Torsional levels of 2-chlorobenzaldehyde

Let φ be the C(also bonded to C and Cl)–C–C–O dihedral angle of 2-chlorobenzaldehyde (SMILES O=Cc1ccccc1Cl). In cm⁻¹, on 2π-periodic functions,

H = −(d/dφ)F(d/dφ) + V, F = 1.56 − 0.09 cos φ + 0.22 cos 2φ,
V = 1270 + 460 cos φ − 919 cos 2φ − 45 cos 3φ + 70 cos 4φ + 6 cos 5φ.

V was fitted to MP2/def2-TZVP energies along a relaxed scan (rms error 9 cm⁻¹), and F to the inverse reduced moment of inertia; the rounded numbers define H. Let E₀ < E₁ < … be the levels whose states are even in φ. Bound the ground level E₀ and the spacings above it, and find what they prove about the shape of 2-chlorobenzaldehyde. All claims are about this model, not about experiment.

Bounds, including derived ones, the tabulated min U and any figure marked "at least", are rounded outwards (lower ones down, upper ones up). Percentages come from the printed numbers.

Between 0° and 180°, V peaks at 83° (2299.2). The well at 0° has V = 842.000 and V″ = 2351.00, so its harmonic quantum is √(2·1.69000·2351.00) = 89.142 and its harmonic ground level 886.571. The well at 180° has V = 0.000 and V″ = 2761.00, so its harmonic quantum is √(2·1.87000·2761.00) = 101.618 and its harmonic ground level 50.809.

For any S(φ), Barta's inequality with exp S gives E₀ ≥ min U, where U = V − (FS′)′ − FS′². A cosine series S makes U a polynomial in cos φ, whose minimum is checked by Sturm's theorem.

S = −26.9 cos φ gives U ≈ 745.383 + 437.276 cos φ − 431.760 cos 2φ − 70.158 cos 3φ + 109.799 cos 4φ + 6.000 cos 5φ, with the minima 797 at 0° and 49.938 at 172°.

S = −37.03 cos φ − 2.518 cos 2φ gives a U with the minima 50.316 at 50° and 50.281 at 172°.

S = −38.62931 cos φ − 1.94566 cos 2φ + 0.4243 cos 3φ gives a U with the minima 50.54327 at 62°, 50.54237 at 167° and 50.54230 at 180°.

cosines in S | best min U found | distance to the upper bound 50.545170, relative to the zero-point energy 50.5 | time
1 | 49.93 | 1.2% | 80 ms
2 | 50.28 | 0.53% | 100 ms
3 | 50.5423 | 0.0057% | 200 ms
4 | 50.545144 | 5.1×10⁻⁵% | 300 ms

Excited levels need another argument. Keep cos mφ for m ≤ M. Within the omitted waves H ≥ 1.33m², and only the first 5 of them couple back, so a finite matrix bounds every level from below. That floor passes E₅ only from m ≈ √(886.4/1.33) = 25.8. The upper ends are Ritz values, and the results after this table use M = 36. Rows that would repeat the one above are left out.

M | E₀ | E₅ | time
12 | [−53, 51] | [340, 1086] | 10 ms
18 | [50.5432, 50.5456] | [585, 963] | 10 ms
24 | [50.545169, 50.545170] | [814, 887] | 20 ms
30 | [50.545169, 50.545170] | [886.414323, 886.414324] | 30 ms

In this table Barta's bound with 4 cosines is passed at M = 24. The lowest harmonic level, 50.809, is too high by at least 0.26.

With E₁ in [253.2450, 253.2451], the spacing E₁ − E₀ is 202.69 to 202.70. The same truncation works in the other sector, where the bounds are subtracted before rounding. Among sin mφ, the lowest level is 101.48 to 101.49 above E₀. E₀ is about 2248.7 below the lowest peak, at 83°.

Which levels belong to the well at 0°? A Ritz vector's residual, over the certified distance to the neighbouring levels, bounds the error in any probability (Davis–Kahan), here by 3×10⁻⁵. The weights from 0° to 83°, with its symmetric images, are:

level | energy | weight
E₀ | [50.545169, 50.545170] | ≤ 0.001
E₁ | [253.2450, 253.2451] | ≤ 0.001
E₂ | [454.3731, 454.3732] | ≤ 0.001
E₃ | [652.9725, 652.9726] | ≤ 0.001
E₄ | [848.1975, 848.1976] | ≤ 0.001
E₅ | [886.414323, 886.414324] | ≥ 0.999

So E₅ is the first of these levels to lie mostly in that range, and it is below the well's rim, 2299.2. That conformer of 2-chlorobenzaldehyde is 835.86 to 835.87 cm⁻¹ above the ground level. Against the well at 180°, the minima alone would say 842.00, and the harmonic levels 835.76.

Gaps and ratios use the printed bounds unless stated. Intermediate decimals and uncertified values are each rounded from full precision.